The first gap of the optical superlattice 2 cos 6x − 2 cos 8x − 2.5 cos 10x

An atom on the infinite line has H = −d²/dx² + V with V = 2 cos 6x − 2 cos 8x − 2.5 cos 10x, of period π, in recoil units. Bound the gap between bands 1 and 2.

Bounds are rounded outwards (lower ones down, upper ones up). Percentages, and bounds on the gap for this V, come from the printed numbers.

V is even, so by Floquet theory gap n lies between the levels aₙ and bₙ that grow out of cos nx and sin nx. Here they are a₁ and b₁, of antiperiod π. Subdividing the period proves V ≥ v = −4.84, against −6.5 from the amplitudes alone.

a₁ is the lowest level among cos x, cos 3x, cos 5x, …, where
V cos x = cos 5x − 2.25 cos 9x − 1.25 cos 11x
V cos 3x = cos 3x − cos 5x − 1.25 cos 7x + cos 9x − cos 11x − 1.25 cos 13x
V cos 5x = cos x − cos 3x − 1.25 cos 5x + cos 11x − cos 13x − 1.25 cos 15x
V cos 7x = −1.25 cos 3x + cos 13x − cos 15x − 1.25 cos 17x
V cos 9x = −2.25 cos x + cos 3x + cos 15x − cos 17x − 1.25 cos 19x
Twice the mean of f(H − E)g, for f and g up to cos 9x, is the matrix

  [1 − E, 0, 1, 0, −2.25]
  [0, 10 − E, −1, −1.25, 1]
  [1, −1, 23.75 − E, 0, 0]
  [0, −1.25, 0, 49 − E, 0]
  [−2.25, 1, 0, 0, 81 − E]

At E = 0.893 its pivots in Gaussian elimination (exact in sign) are 0.107, 9.11, 13.4, 47.9 and −0.659. As one is negative, min–max gives a₁ < 0.893. On the omitted waves H − E ≥ q² + v − E, where q ≥ 11 is the wave number. So the Schur complement is at least the matrix minus Σ uuᵀ/(q² + v − E), with u each wave's column of couplings. For the lower bound take E = 0.878:

omitted | u | denominator
cos 11x | (−1.25, −1, 1, 0, 0) | 121 − 4.84 − 0.878 = 115.282
cos 13x | (0, −1.25, −1, 1, 0) | 169 − 4.84 − 0.878 = 163.282
cos 15x | (0, 0, −1.25, −1, 1) | 225 − 4.84 − 0.878 = 219.282
cos 17x | (0, 0, 0, −1.25, −1) | 289 − 4.84 − 0.878 = 283.282
cos 19x | (0, 0, 0, 0, −1.25) | 361 − 4.84 − 0.878 = 355.282

The entries that change are
(1, 1): 0.122 − 1.5625/115.282 ≈ 0.1084463
(1, 2): 0 − 1.25/115.282 ≈ −0.0108430
(1, 3): 1 + 1.25/115.282 ≈ 1.0108430
(2, 2): 9.122 − 1/115.282 − 1.5625/163.282 ≈ 9.1037563
(2, 3): −1 + 1/115.282 − 1.25/163.282 ≈ −0.9989811
(2, 4): −1.25 + 1.25/163.282 ≈ −1.2423445
(3, 3): 22.872 − 1/115.282 − 1/163.282 − 1.5625/219.282 ≈ 22.8500757
(3, 4): 0 + 1/163.282 − 1.25/219.282 ≈ 0.0004240
(3, 5): 0 + 1.25/219.282 ≈ 0.0057004
(4, 4): 48.122 − 1/163.282 − 1/219.282 − 1.5625/283.282 ≈ 48.1057996
(4, 5): 0 + 1/219.282 − 1.25/283.282 ≈ 0.0001478
(5, 5): 80.122 − 1/219.282 − 1/283.282 − 1.5625/355.282 ≈ 80.1095117

The pivots become 0.108, 9.10, 13.3, 47.9 and 0.127. As none is negative, a₁ ≥ 0.878.

b₁ is the lowest level among sin x, sin 3x, sin 5x, …, where
V sin x = −sin 5x + 2 sin 7x + 0.25 sin 9x − 1.25 sin 11x
V sin 3x = −sin 3x + sin 5x + 1.25 sin 7x + sin 9x − sin 11x − 1.25 sin 13x
V sin 5x = −sin x + sin 3x + 1.25 sin 5x + sin 11x − sin 13x − 1.25 sin 15x
V sin 7x = 2 sin x + 1.25 sin 3x + sin 13x − sin 15x − 1.25 sin 17x
V sin 9x = 0.25 sin x + sin 3x + sin 15x − sin 17x − 1.25 sin 19x
Up to sin 9x the matrix is

  [1 − E, 0, −1, 2, 0.25]
  [0, 8 − E, 1, 1.25, 1]
  [−1, 1, 26.25 − E, 0, 0]
  [2, 1.25, 0, 49 − E, 0]
  [0.25, 1, 0, 0, 81 − E]

At E = 0.877 its pivots are 0.123, 7.12, 17.1, 0.256 and −62.3. As one is negative, b₁ < 0.877. For the lower bound take E = 0.863:

omitted | u | denominator
sin 11x | (−1.25, −1, 1, 0, 0) | 121 − 4.84 − 0.863 = 115.297
sin 13x | (0, −1.25, −1, 1, 0) | 169 − 4.84 − 0.863 = 163.297
sin 15x | (0, 0, −1.25, −1, 1) | 225 − 4.84 − 0.863 = 219.297
sin 17x | (0, 0, 0, −1.25, −1) | 289 − 4.84 − 0.863 = 283.297
sin 19x | (0, 0, 0, 0, −1.25) | 361 − 4.84 − 0.863 = 355.297

The entries that change are
(1, 1): 0.137 − 1.5625/115.297 ≈ 0.123448
(1, 2): 0 − 1.25/115.297 ≈ −0.010842
(1, 3): −1 + 1.25/115.297 ≈ −0.989158
(2, 2): 7.137 − 1/115.297 − 1.5625/163.297 ≈ 7.118758
(2, 3): 1 + 1/115.297 − 1.25/163.297 ≈ 1.001018
(2, 4): 1.25 + 1.25/163.297 ≈ 1.257655
(3, 3): 25.387 − 1/115.297 − 1/163.297 − 1.5625/219.297 ≈ 25.365078
(3, 4): 0 + 1/163.297 − 1.25/219.297 ≈ 0.000424
(3, 5): 0 + 1.25/219.297 ≈ 0.005700
(4, 4): 48.137 − 1/163.297 − 1/219.297 − 1.5625/283.297 ≈ 48.120801
(4, 5): 0 + 1/219.297 − 1.25/283.297 ≈ 0.000148
(5, 5): 80.137 − 1/219.297 − 1/283.297 − 1.5625/355.297 ≈ 80.124512

The pivots become 0.123, 7.12, 17.3, 0.942 and 41.4. As none is negative, b₁ ≥ 0.863.

So 0.001 ≤ a₁ − b₁ ≤ 0.03. With other numbers of waves in each sector:

waves | b₁ | a₁ | uncertainty/gap | time
1 | [0.84, 1.01] | [0.86, 1.01] | 2236% | 2 ms
2 | [0.84, 1.01] | [0.86, 1.01] | 2236% | 2 ms
3 | [0.85, 0.97] | [0.874, 0.956] | 1412% | 2 ms
4 | [0.863, 0.878] | [0.874, 0.956] | 678% | 2 ms
5 | [0.863, 0.877] | [0.878, 0.893] | 203% | 2 ms
6 | [0.864368, 0.864429] | [0.878677, 0.878734] | 0.82% | 2 ms
7 | [0.864369, 0.864386] | [0.878677, 0.878718] | 0.41% | 2 ms
8 | [0.864369, 0.864386] | [0.8786783, 0.8786859] | 0.17% | 2 ms
9 | [0.86436989, 0.86437038] | [0.8786783, 0.8786848] | 0.049% | 2 ms
10 | [0.86436989, 0.86437030] | [0.87867844, 0.87867887] | 0.0059% | 2 ms
11 | [0.86436990, 0.86436991] | [0.87867844, 0.87867846] | 0.00021% | 2 ms

The gap therefore lies in [0.01430853, 0.01430856].

A band's Wannier function is centred on x = 0 if its two edges have the same parity, and on π/2 otherwise (Kohn, Zak). Certified with up to 24 waves, and rounded outwards:

band | bottom | top | centre
1 | a₀ ≥ −0.119 | b₁ ≤ 0.865 | π/2
2 | a₁ ≥ 0.878 | b₂ ≤ 3.781 | π/2
3 | a₂ ≥ 3.863 | b₃ ≤ 7.875 | π/2

Changing one amplitude:

amplitude of cos 10x | a₁ − b₁
2.5 | [0.153, 0.154]
0 | [0.0830, 0.0831]
−1.25 | [0.0484, 0.0485]
−2.5 | [0.0143, 0.0144]
−5 | [−0.0526, −0.0525]
−7.5 | [−0.118, −0.117]

The change of sign proves that gap 1 closes for some amplitude between −5 and −2.5.